Free energy of the hard-core lattice gas on the square lattice

The infinite square lattice has a site at each integer (x,y). Bonds join sites that differ by (1,0) or (0,1). Each site holds n = 0 or 1 particles. The Boltzmann weight has a factor (1 − nᵢnⱼ) for each bond and (3/2)^nᵢ for each site. Bound κ = lim Z^(1/N), where Z sums these weights on a rectangle of N sites with free boundaries. The free energy per site is −kT ln κ.

Bounds are rounded outwards (lower ones down, upper ones up), and the gaps between them come from the printed numbers.

Let λₙ and μₙ be the growth factors of Z per row on an open strip and on a cylinder, with rows of n sites. Building Z column by column instead uses a matrix S that is symmetric, because the weights are mirror symmetric. Rayleigh's principle for S, with half of a strip as trial vector, gives κ^(n−m) ≥ λₙ/λₘ for odd m < n, and tr Sⁿ gives κⁿ ≤ μₙ for even n (Calkin–Wilf).

Each growth factor is the top eigenvalue of a transfer matrix T. Rows equivalent under spatial symmetry form one class. Entry (i, j) sums the weights of all rows of class j that can follow one of class i. Rows that are forbidden, or that nothing can follow, are left out.

Strip of 1, on 0, 1: 2T = [2 3; 2 0], so λ₁ = (1 + √7)/2 ≈ 1.8229.
Strip of 2, on 00, 01: 2T = [2 6; 2 3], so λ₂ = 3. Closing it changes nothing, so μ₂ = λ₂.
Strip of 3, on 000, 001, 010, 101: 4T = [4 12 6 9; 4 6 6 0; 4 12 0 9; 4 0 6 0] maps (21, 13, 16, 9) to (417, 258, 321, 180), so 258/13 ≤ 4λ₃ ≤ 321/16. Numerically, λ₃ ≈ 4.9808.
Cylinder of 3, on 000, 001: 2T = [2 9; 2 6], so μ₃ = (4 + √22)/2 ≈ 4.3452.
Strip of 4, on 0000, 0001, 0010, 0101, 1001: 4T = [4 12 12 18 9; 4 6 12 9 0; 4 12 6 9 9; 4 6 6 9 0; 4 0 12 0 0] maps (47, 30, 34, 24, 18) to (1550, 992, 1130, 788, 596), so 788/24 ≤ 4λ₄ ≤ 1130/34. Numerically, λ₄ ≈ 8.2630.
Cylinder of 4, on 0000, 0001, 0101: 4T = [4 24 18; 4 18 9; 4 12 9] has the characteristic factor x³ − 31x² − 6x + 216, so μ₄ ≈ 7.7421.
Strip of 5, on 00000, 00001, 00010, 00100, 00101, 01001, 01010, 10001, 10101: 8T = [8 24 24 12 36 36 18 18 27; 8 12 24 12 18 18 18 0 0; 8 24 12 12 36 18 0 18 27; 8 24 24 0 0 36 18 18 0; 8 12 24 0 0 18 18 0 0; 8 12 12 12 18 18 0 0 0; 8 24 0 12 36 0 0 18 27; 8 0 24 12 0 0 18 0 0; 8 0 24 0 0 0 18 0 0] maps (51, 32, 38, 35, 24, 23, 30, 21, 17) to (5577, 3510, 4167, 3834, 2658, 2514, 3297, 2280, 1860), so 2280/21 ≤ 8λ₅ ≤ 2658/24. Numerically, λ₅ ≈ 13.709.
Strip of 6, on 000000, 000001, 000010, 000100, 000101, 001001, 001010, 010001, 010010, 010101, 100001, 100101: 8T = [8 24 24 24 36 36 36 36 18 54 18 54; 8 12 24 24 18 18 36 18 18 27 0 0; 8 24 12 24 36 36 18 18 0 27 18 54; 8 24 24 12 18 18 18 36 18 27 18 27; 8 12 24 12 18 0 18 18 18 27 0 0; 8 12 24 12 0 18 18 18 18 0 0 0; 8 24 12 12 18 18 18 18 0 27 18 27; 8 12 12 24 18 18 18 18 0 27 0 0; 8 24 0 24 36 36 0 0 0 0 18 54; 8 12 12 12 18 0 18 18 0 27 0 0; 8 0 24 24 0 0 36 0 18 0 0 0; 8 0 24 12 0 0 18 0 18 0 0 0] maps (31, 20, 23, 22, 15, 13, 17, 15, 16, 12, 12, 9) to (5606, 3566, 4142, 3965, 2762, 2402, 3131, 2696, 2966, 2198, 2228, 1658), so 3566/20 ≤ 8λ₆ ≤ 2228/12. Numerically, λ₆ ≈ 22.744.
Cylinder of 6, on 000000, 000001, 000101, 001001, 010101: 8T = [8 72 108 54 54; 8 60 72 36 27; 8 48 54 18 27; 8 48 36 36 0; 8 36 54 0 27] maps (49, 35, 27, 23, 22) to (8258, 5858, 4538, 3872, 3704), so 5858/35 ≤ 8μ₆ ≤ 8258/49. Numerically, μ₆ ≈ 20.990.
Cylinder of 8, on 00000000, 00000001, 00000101, 00001001, 00010001, 00010101, 00100101, 01010101: 16T = [16 192 288 288 144 432 432 162; 16 168 216 216 108 270 270 81; 16 144 180 144 72 216 162 81; 16 144 144 180 72 108 216 0; 16 144 144 144 108 216 108 81; 16 120 144 72 72 216 54 81; 16 120 108 144 36 54 162 0; 16 96 144 0 72 216 0 81] maps (17, 12, 9, 8, 9, 7, 6, 6) to (15356, 10928, 8390, 7436, 8066, 6554, 5510, 5366), so 5366/6 ≤ 16μ₈ ≤ 6554/7. Numerically, μ₈ ≈ 57.521.

Each eigenvalue lies between a Rayleigh quotient and the largest ratio (Tv)ᵢ/vᵢ of a positive vector (Collatz–Wielandt), and what follows uses those enclosures unrounded, or the exact values. The table skips some odd n, takes the best m, and gives the least gap so far in ln κ over the estimated entropy, Δ ≈ 0.400 per site.
n | m | κ ≥ | κ ≤ | gap/Δ | time
2 | 1 | 1.6457 | 1.7321 | 13% | <0.01 s
3 | 1 | 1.6529 | – | 12% | <0.01 s
4 | 3 | 1.6589 | 1.6681 | 1.4% | <0.01 s
5 | 3 | 1.6590 | – | 1.4% | <0.01 s
6 | 5 | 1.6590 | 1.6609 | 0.29% | <0.01 s
8 | 7 | 1.65908 | 1.65951 | 0.065% | <0.01 s
10 | 9 | 1.65908 | 1.65920 | 0.018% | <0.01 s
12 | 11 | 1.659080 | 1.659112 | 0.0048% | 0.03 s
14 | 13 | 1.6590802 | 1.6590895 | 0.0014% | 0.09 s
16 | 15 | 1.6590802 | 1.6590831 | 0.00044% | 0.5 s

Parity matters here: λ₃/λ₂ = 1.6603 exceeds κ and μ₃^(1/3) = 1.632 is below κ. The trial vector may also weight the states 0, 1 along each side of the strip: (4, 3) lifts √(λ₃/λ₁) from 1.65299 to 1.65875, and (5, 4) lifts √(λ₅/λ₃) from 1.659028 to 1.659065.

Altogether 0.5062633 ≤ ln κ ≤ 0.5062652. With all weights raised to the powers 1 ∓ 0.005, μ₁₆ gives κ ≤ 1.6582057 and κ ≤ 1.6599615. As ln κ is convex in that power, chords to κ ≥ 1.6590802 bound its slope, the mean log weight per site: 0.10544 ≤ ⟨ln w⟩ ≤ 0.10622. So the entropy has 0.40004 ≤ ln κ − ⟨ln w⟩ ≤ 0.40083.